Quantum Max Cut on a graph with 6 vertices and 9 edges, with weights

On 6 qubits, hᵢⱼ = (1 − SWAPᵢⱼ)/2 projects on a singlet. Bound the top eigenvalue λ of Σ w hᵢⱼ over the 9 edges:
w = 3 on 1–2, 3–4, 3–5, 4–6, 5–6
w = 2 on 4–5
w = 1 on 1–6, 2–3, 3–6

Bounds are rounded outwards (lower ones down, upper ones up). Percentages come from the printed bounds, and the share of λ that the matching achieves is rounded down.

Any state's score bounds λ from below. A maximum cut, {1,3,6} | {2,4,5}, misses 1–6, 3–6, 4–5, and scores 16/2 as a product state. Singlets on the matching 1–2, 3–5, 4–6 leave 1/4 on the other edges, and score 9 + 11/4 = 11.75.

From above, a star of d edges has Σh ≤ (d+1)/2, so the positive parts of 2⟨h⟩ − 1 form a fractional matching. Its dual, yᵢ + yⱼ ≥ w with y = 5/2 on {2,4,5} and 1/2 on {1,3,6}, gives λ ≤ (20 + 9)/2 = 14.5.

Squares of Hermitian operators are nonnegative, and expand by h² = h and {hᵢⱼ, hᵢₖ} = (hᵢⱼ + hᵢₖ − hⱼₖ)/2. Images are under the 4 symmetries generated by (4 5) and (1 2)(3 6).
  (7 − 6h₁₂ − 2h₁₆)² = 49 − 42h₁₂ − 18h₁₆ − 6h₂₆, weight 2, 2 images
  (3 − 2(h₃₄ + h₄₅ + h₄₆))² = 9 − 4(h₃₄ + h₄₅ + h₄₆) − 2(h₃₅ + h₃₆ + h₅₆), weight 12, 2 images
  (8 − (h₁₆ + h₃₆) − 5(h₄₆ + h₅₆))² = 64 − 9.5(h₁₆ + h₃₆) − 37.5(h₄₆ + h₅₆) − 0.5h₁₃ − 2.5(h₁₄ + h₁₅ + h₃₄ + h₃₅) − 12.5h₄₅, weight 3, 2 images
The weighted sum is ≥ 0, with constant 2×2×49 + 2×12×9 + 2×3×64 = 796. Dropping non-edges, each coefficient of −h should reach 64w:
  1–2: 2×2×42 = 168, short by 24
  1–6, 2–3: 2×18 + 3×9.5 = 64.5
  3–4, 3–5, 4–6, 5–6: 12×4 + 12×2 + 3×2.5 + 3×37.5 = 192
  3–6: 2×12×2 + 2×3×9.5 = 105
  4–5: 2×12×4 + 2×3×12.5 = 171
Since h ≤ 1, λ ≤ (796 + 24)/64 = 12.8125.

Diagonalization certifies 12.53112 ≤ λ ≤ 12.53113. Measured from the lower end, the stars are 16% off and these squares 2.2%. At level k of a hierarchy, a semidefinite program finds the best sum of squares of degree-k polynomials in Paulis or swaps:
  Pauli level 1 (7 moments): λ ≤ 14.2971, 14% off
  swap level 1 (24 moments): λ ≤ 12.53113, <0.001% off
  Pauli level 2 (24 moments): λ ≤ 12.53113, <0.001% off
  swap level 2 (31 moments, 0.1 s): λ ≤ 12.53113, <0.001% off

Total spin 3 scores 0. For each lower total spin S, the top eigenvalue, and its bound from swap level 1 with ⟨hS²⟩ = S(S+1)⟨h⟩ imposed:
  S = 2, irrep [5,1], dimension 6 − 1 = 5: x/2 ≈ 6.284, where x² − 14x + 18 = 0; bound 6.284
  S = 1, irrep [4,2], dimension 15 − 6 = 9: x/2 ≈ 9.689, where x⁴ − 50x³ + 858x² − 5592x + 9000 = 0; bound 10.210
  S = 0, irrep [3,3], dimension 20 − 15 = 5: x/2 ≈ 12.531, where x² − 34x + 224 = 0; bound 12.532
Only S = 0 has a bound reaching λ.

By the printed squares alone, the matching achieves 11.75/12.8125 ≥ 91.7% of λ.